Lower bounds from spin-reflection positivity for a 12-site piece of the square lattice in the Hubbard model

The sites, with one orbital each, lie on a square grid:

             1
             2
 3   4   5   6   7   8
 9  10          11  12

The 13 nearest-neighbour bonds are 1–2, 3–4–5–6–7–8, 9–10, 11–12, 2–6, 3–9, 4–10, 7–11 and 8–12. The Hamiltonian is H = −t Σ hᵢⱼ + U Σ nᵢ↑nᵢ↓, where hᵢⱼ = Σσ (c†ᵢσ cⱼσ + h.c.) hops along a bond. Here t = 1 and U = 6, so energies are in units of t.

E(M) is the lowest energy of this finite lattice model with 12 electrons and Sᶻ = M, that is, with total spin at least M. We certify these energies and the spin gap.

Bounds are rounded outwards (lower ones down, upper ones up), unless marked ≈. Differences and percentages come from the printed numbers, and errors marked < are rounded up.

Sites 1, 4, 6, 8, 9 and 11 form one sublattice, against six in the other, and we start from half the difference, M = 0. Exchange particles and holes for the down spins, with a sign on one sublattice. A state becomes a 924×924 matrix W, indexed by the occupations a of six up electrons and b of six down holes. H acts as L(W) = TW + WT + D∘W, where T is the spinless hopping, ∘ multiplies entries, and D(a, b) = 36 − 6a·b. The cross term is minus a Gram matrix.

Replacing a Hermitian W by |W| can't raise that term and changes no other, so some lowest state has W₀ ⪰ 0 (Lieb). If W ≻ 0 and L(W) ⪰ eW, then E(0) tr(W₀W) = tr(W₀L(W)) ≥ e tr(W₀W). This matrix form of Barta's bound needs only 924×924 factorizations for 853,776 amplitudes. The one-electron levels are ±2.329, ±2.099, ±1.545, ±0.825, ±0.321 and 0 (twice). W = 1 has L(W) = 2T, so the lowest six give e ≈ 2×(−7.119) = −14.238. The best determinant found gives −4.10943 and a converged Lanczos vector −5.17099. Errors below are measured from the latter, as shares of the correlation energy between the two, 1.06156.

The matrix exp(−βT) is a projected spin-density-wave state, and multiplying its entries by exp(−gD), a Gutzwiller factor, keeps it positive. With tr W² = 1 and δ = 10⁻⁷ added to the diagonal, the largest e and the Rayleigh quotient bracket E(0) (a dash is below −100):

β | g = 0 | g = 0.05 | g = 0.1 | g = 0.2 | g = 0.3
0.15 | [−9.1, −3.2] | [−10.2, −2.5] | [−11.1, −2.0] | [−12.5, −1.1] | [−13.2, −0.6]
0.3 | [−7.9, −4.35] | [−7.4, −4.0] | [−8.7, −3.4] | [−10.9, −2.1] | [−12.3, −1.2]
0.4 | [−21, −4.30] | [−6.5, −4.44] | [−7.5, −4.0] | [−10.0, −2.7] | [−11.7, −1.6]
0.7 | [–, −2.7] | [−23, −4.28] | [−6.7, −4.74] | [−8.2, −3.8] | [−10.4, −2.4]
1.5 | [–, 0.5] | [−51, −2.4] | [−18, −4.17] | [−8.2, −4.61] | [−9.6, −3.3]
3 | [–, 1.9] | [−66, −1.3] | [−28, −3.3] | [−13.4, −4.49] | [−11.5, −3.4]

The best lower bound here, at β = 0.4 and g = 0.05, errs by 125%, and the best upper bound, at β = 0.7 and g = 0.1, by 41%. Lanczos vectors grown from W = 1 needn't be positive, so δ is tuned for their lower bounds.

steps | least eigenvalue of W | δ | E(0) ≥ | error | E(0) ≤ | error
4 | −0.006 | 0.03 | −7.28 | 199% | −4.421 | 71%
8 | −0.01 | 0.1 | −8.57 | 320% | −4.931 | 23%
12 | −0.009 | 0.1 | −10.85 | 535% | −5.101 | 6.6%
16 | −0.007 | 0.1 | −11.57 | 603% | −5.157 | 1.3%
24 | −5×10⁻⁴ | 0.003 | −9.23 | 382% | −5.17057 | 0.040%
32 | −9×10⁻⁵ | 3×10⁻⁴ | −6.81 | 154% | −5.17097 | 0.0019%
48 | 6×10⁻⁷ | 3×10⁻⁶ | −5.215 | 4.1% | −5.17099 | <0.0010%

After 122 Lanczos steps, W's eigenvalues begin 0.373, 0.373, 0.278, 0.278 and 0.184. With δ = 10⁻¹⁰ it proves −5.17100 ≤ E(0) ≤ −5.17099, in 12 s. Other sectors go the same way.

M | size of W | free electrons | E(M) ≥ | E(M) ≤ | E(M) − E(M − 1)
0 | 924 | −14.238 | −5.1710 | −5.1709 | –
1 | 792 | −14.238 | −4.9971 | −4.9970 | [0.1738, 0.1740]
2 | 495 | −13.596 | −4.5641 | −4.5640 | [0.4329, 0.4331]
3 | 220 | −11.946 | −3.9894 | −3.9893 | [0.5746, 0.5748]
4 | 66 | −8.856 | −2.9514 | −2.9513 | [1.0379, 1.0381]
5 | 12 | −4.658 | −1.5280 | −1.5279 | [1.4233, 1.4235]
6 | 1 | 0.000 | 0.0000 | 0.0000 | [1.5279, 1.5280]

So the ground state is a singlet, and the lowest state of higher spin is 0.1738 to 0.1740 above it, against 0.000 for free electrons.